A particle in an octomino

· · · · A B
C D E F G ·
H · · · · ·

A to H are unit squares. Bound the lowest eigenvalue λ of the continuum −∇² in the lettered region, with ψ = 0 on its walls. How much does λ rise when one square is removed?

Bounds, including those on each rise, are rounded outwards (lower ones down, upper ones up). Gaps and rises come from the printed bounds.

Enlarging the region lowers λ, so the enclosing 6×3 box gives λ ≥ π²(1/36 + 1/9) ≥ 1.370. Rounding it into a disc of the same area 8 also lowers it (Faber–Krahn), so λ ≥ 2.4048²π/8 ≥ 2.271. Along a wall-to-wall chord of length ℓ, the kinetic energy is at least π²/ℓ² per unit probability. Summed over the axis-parallel chords through a point, 1/ℓ² is 1/25 + 1/4 = 29/100 in C and G; 1/4 + 1/4 = 1/2 in A; 1/25 + 1 = 26/25 in D, E and F; 1/4 + 1 = 5/4 in B and H. So λ ≥ 29π²/100 ≥ 2.862.

The inscribed 5×1 rectangle CDEFG gives λ ≤ 26π²/25 ≤ 10.27. A better trial state mixes the normalized ground states of four rectangles, each extended by zero: u₁ on CDEFG (5×1, level 10.27), u₂ on AB (2×1, level 12.34), u₃ on AG (1×2, level 12.34) and u₄ on CH (1×2, level 12.34). Where they overlap, (∫uᵢuⱼ, ∫∇uᵢ·∇uⱼ) is (0.104, 0.300) for u₁u₃ and u₁u₄; (0.360, 1.78) for u₂u₃. These are rounded to the safe side, and ψ = 10u₁ + 3u₂ + 5u₃ + 3u₄ has ∫ψ² ≥ 170.44 and ∫|∇ψ|² ≤ 1659.02, so λ ≤ 9.734.

Hersch's method gives each shared edge its own number p, and adds p∫ψ² over that edge to the energy on one side and −p∫ψ² on the other, which changes nothing in total. Each square then separates into intervals with these Robin coefficients at their ends (∞ at walls), and λ is at least the lowest square's level. The table gives each interval's two coefficients and its ground state, with rounded constants and coordinates measured within the square, and adds up the exact levels, each rounded down.

square | x ends: ground state | y ends: ground state | level ≥
A | (∞, 1.7): sin(2.22x) | (0, ∞): cos(πy/2) | 4.94 + 2.46 = 7.40
B | (−1.7, ∞): sinh(1.55(1−x)) | (∞, ∞): sin(πy) | −2.42 + 9.86 = 7.44
C | (∞, 0): sin(πx/2) | (1.7, ∞): sin(2.22(1−y)) | 2.46 + 4.94 = 7.40
D | (0, −1.4): cosh(1.54x) | (∞, ∞): sin(πy) | −2.36 + 9.86 = 7.50
E | (1.4, −1.5): cosh(1.51x + 1.7) | (∞, ∞): sin(πy) | −2.27 + 9.86 = 7.59
F | (1.5, −1.6): cosh(1.60x + 1.7) | (∞, ∞): sin(πy) | −2.58 + 9.86 = 7.28
G | (1.6, ∞): sin(2.20(1−x)) | (∞, 0): sin(πy/2) | 4.83 + 2.46 = 7.29
H | (∞, ∞): sin(πx) | (∞, −1.7): sinh(1.55y) | 9.86 − 2.42 = 7.44

Hence λ ≥ 7.28, set by F. Subdividing tightens this. Each row below uses the optimal p on its grid for the lower bound, and Rayleigh–Ritz with piecewise biquadratic functions for the upper one. Graded parts grow as 1:3:5:… from both ends.

parts per side | numbers p | functions | lower | upper | gap/upper | time
1 | 7 | 15 | 7.36 | 8.85 | 17% | 6 ms
2 equal | 46 | 93 | 7.88 | 8.71 | 9.5% | 10 ms
4 equal | 220 | 441 | 8.25 | 8.63 | 4.4% | 30 ms
8 equal | 952 | 1905 | 8.43 | 8.61 | 2.1% | 90 ms
8 graded | 952 | 1905 | 8.502 | 8.588 | 1.0% | 90 ms
16 graded | 3952 | 7905 | 8.560 | 8.585 | 0.29% | 0.6 s

The certificate's 7.28 closes 77% of the gap between the chords' 2.862 and the upper bound 8.585.

Removing a square can only raise λ. The same method encloses the new level, here for six of the squares, favouring the well-occupied ones, beside the (uncertified) probability that each held before. Rises are measured from [8.560, 8.585].

removed | probability | lower | upper | rise
A, which cuts off B | 37% | 9.334 | 9.359 | 8.7% to 9.4%
B | 7.4% | 9.255 | 9.279 | 7.8% to 8.4%
D, which cuts off CH | 0.2% | 8.552 | 8.594 | at most 0.40%
F, which cuts off ABG | 13% | 9.380 | 9.407 | 9.2% to 9.9%
G, which cuts off AB | 41% | 9.342 | 9.367 | 8.8% to 9.5%
H | <0.1% | 8.545 | 8.587 | at most 0.32%